A spin-8 Bose gas with collision energies 4, 0, 0, 7, 1, 2, 0, 3, 6: bounds for all particle numbers

N bosons of spin f = 8 share one spatial mode, so each has 17 states. With n_F the number of pairs of total spin F = 0, 2, 4, 6, 8, 10, 12, 14, 16,
H = 4 n₀ + 7 n₆ + n₈ + 2 n₁₀ + 3 n₁₄ + 6 n₁₆.
Bound the ground-state energy E_N for every N, and the energy per pair e = lim 2E_N/N².

Bounds are rounded outwards (lower ones down, upper ones up), and the certificate's constant and x_F terms down. Gaps and percentages come from the printed numbers, and pair fractions are rounded to sum to 1.

The energy per pair is linear in the fractions x_F of pairs with each F, and any condensate bounds it from above. In one Zeeman state the x_F are squared Clebsch–Gordan coefficients, and the energies are about 6 for |8⟩, 4.548 for |7⟩, 3.155 for |6⟩, 3.216 for |5⟩, 2.917 for |4⟩, 3.900 for |3⟩, 3.163 for |2⟩, 2.972 for |1⟩ and 3.156 for |0⟩. The lowest has x = (0, 0, 0, 0, 99/437, 572/3933, 286/2001, 364/2139, 2548/8091). Among all superpositions of two Zeeman states, the following have the two lowest interior minima. The state √p |5⟩ + √(1 − p) |−4⟩ has at most 3.2162 p² + 2.9175 (1 − p)² + 2.1040 p(1 − p), which is at most 2.054 at p = 0.463. The state √p |6⟩ + √(1 − p) |−3⟩ has at most (8510/2697) p² + 3.9003 (1 − p)² + 1.4305 p(1 − p), which is at most 2.097 at p = 0.566. Varying all 17 amplitudes gives e ≤ 1.936, with x ≈ (0, 0.0997, 0.0452, 0.0073, 0.1171, 0.1635, 0.2590, 0.1364, 0.1718).

For k = 1, …, 16, the rank-k multipole's square, N + 2 Σ R_k(F) n_F with the 6j symbol R_k(F) = 17{8 8 F; 8 8 k}, isn't negative. So G_k = Σ R_k(F) x_F ≥ −1/(N − 1), which tends to 0. Minimizing over the x_F under such conditions bounds e from below. Start from e ≥ 0 at x₂ = 1, and each time impose the violated one that gains most. Only the closest runners-up are named, and bounds come from the unrounded minima.
1. G₃ = (−1596 x₀ − 1211 x₂ − 469 x₄ + 301 x₆ + 714 x₈ + 505 x₁₀ − 231 x₁₂ − 735 x₁₄ + 784 x₁₆)/1596 is −0.759 there. Imposing G₃ ≥ 0 gives e ≥ 0.244, at x₈ = 11/45 and x₁₂ = 34/45. In its place, G₈ (which was −0.13) would give 0.031, G₁ (which was −0.96) would give no gain and G₅ (which was −0.44) would give no gain.
2. G₈ = (56810 x₀ − 7475 x₂ − 15755 x₄ + 20065 x₆ − 12219 x₈ + 3133 x₁₀ − 455 x₁₂ + 16393 x₁₄ + 676 x₁₆)/56810 is −0.0586 there. Imposing G₈ ≥ 0 gives e ≥ 0.563, at x₈ ≈ 0.041, x₁₀ ≈ 0.261 and x₁₂ ≈ 0.698. In its place, G₁ (which was −0.059) would give 0.448, G₇ (which was −0.27) would give 0.333 and G₂ (which was −0.41) would give 0.329.
3. G₂ = (2280 x₀ + 1999 x₂ + 1390 x₄ + 565 x₆ − 300 x₈ − 965 x₁₀ − 1126 x₁₂ − 415 x₁₄ + 1600 x₁₆)/2280 is −0.461 there. Imposing G₂ ≥ 0 gives e ≥ 1.002, at x₀ ≈ 0.134, x₄ ≈ 0.113, x₈ ≈ 0.466 and x₁₂ ≈ 0.287. In its place, G₇ (which was −0.14) would give 0.809.
4. G₁ = (−72 x₀ − 69 x₂ − 62 x₄ − 51 x₆ − 36 x₈ − 17 x₁₀ + 6 x₁₂ + 33 x₁₄ + 64 x₁₆)/72 is −0.44 there. Imposing G₁ ≥ 0 gives e ≥ 1.586, at x₀ ≈ 0.0605, x₄ ≈ 0.1019, x₈ ≈ 0.1422, x₁₂ ≈ 0.4950 and x₁₆ ≈ 0.2004. In its place, G₅ (which was −0.10) would give 1.306.
5. G₇ = (−511290 x₀ − 27807 x₂ + 214705 x₄ − 106035 x₆ − 79875 x₈ + 162565 x₁₀ − 159159 x₁₂ + 200265 x₁₄ + 16900 x₁₆)/511290 is −0.187 there. Imposing G₇ ≥ 0 gives e ≥ 1.751, at x₀ ≈ 0.0294, x₄ ≈ 0.1746, x₁₀ ≈ 0.1786, x₁₂ ≈ 0.3874, x₁₄ ≈ 0.0344 and x₁₆ ≈ 0.1956. In its place, G₁₁ (which was −0.033) would give 1.593.
6. G₆ = (136344 x₀ + 33787 x₂ − 57638 x₄ − 14231 x₆ + 48156 x₈ − 12701 x₁₀ − 29146 x₁₂ + 47489 x₁₄ + 10816 x₁₆)/136344 is −0.116 there. Imposing G₆ ≥ 0 gives e ≥ 1.827, at x₀ ≈ 0.026, x₄ ≈ 0.141, x₈ ≈ 0.137, x₁₀ ≈ 0.088, x₁₂ ≈ 0.308, x₁₄ ≈ 0.130 and x₁₆ ≈ 0.170. In its place, G₁₄ (which was −0.0063) would give 1.763.
7. G₁₁ = (−78660 x₀ + 38985 x₂ − 29325 x₄ + 25845 x₆ − 25074 x₈ + 19861 x₁₀ + 17561 x₁₂ + 1721 x₁₄ + 16 x₁₆)/78660 is −0.0284 there. Imposing G₁₁ ≥ 0 gives e ≥ 1.832, at x₀ ≈ 0.023, x₂ ≈ 0.020, x₄ ≈ 0.123, x₈ ≈ 0.124, x₁₀ ≈ 0.107, x₁₂ ≈ 0.308, x₁₄ ≈ 0.122 and x₁₆ ≈ 0.173.
All 16 now hold. As Σ x_F = 1,
4 x₀ + 7 x₆ + x₈ + 2 x₁₀ + 3 x₁₄ + 6 x₁₆ ≥ 1.832 + 2.532 G₃ + 4.615 G₈ + 2.131 G₂ + 1.433 G₁ + 1.197 G₇ + 0.7467 G₆ + 0.1632 G₁₁ + 3.82 x₆,
so for every N, 1.832 N(N − 1) − 12.8179 N ≤ 2E_N ≤ 1.936 N(N − 1). This certificate is rounded.

Unrounded, the best condensate has, for k ≤ 8, G₁ ≈ 0, G₂ ≈ 0, G₃ ≈ 0.00066, G₄ ≈ 0.16, G₅ ≈ 0, G₆ ≈ 0.037, G₇ ≈ 0.024, G₈ ≈ 7.5×10⁻⁵. With its energy rounded up to 1.936, the excess of 0.104 over 1.832 comes from the certificate's terms (multiplier times value in the unrounded state), led by 1.197·0.0242 for G₇ (28%), 3.82·0.00731 for x₆ (27%), 0.7467·0.0367 for G₆ (26%) and 0.1632·0.0998 for G₁₁ (16%).

Any q of the bosons have at least the q-particle ground energy, so that energy per pair also bounds e. It can be taken for the plain H, or after subtracting the best multiples of the G_k.
q | levels | e ≥, plain | e ≥, with G_k | gap | time
2 | 9 | 0.000 | 1.832 | 11% | 2 ms
3 | 41 | 0.440 | 1.832 | 11% | 0.3 s
4 | 177 | 0.716 | 1.832 | 11% | 0.8 s
Gaps are shares of 439/153 − 1.936, the gain over the mean pair energy. So 1.832 ≤ e ≤ 1.936. With the energy capped at that upper bound, the linear program proves that the optimal condensate has x₀ ≤ 0.038 and a spin per boson, √(72 G₁), of at most 2.28.

At finite N, the bounds on E_N are:
N | ≥ (same certificate) | ≥ (linear program at this N) | ≤ (diagonalization) | ≤ (condensate)
4 | −14.7 | 0.0 | 4.3 | 11.7
5 | −13.8 | 0.0 | 9.3 | 19.4
6 | −11.0 | 0.3 | 14.0 | 29.1
8 | 0.0 | 10.7 | 37.3 | 54.3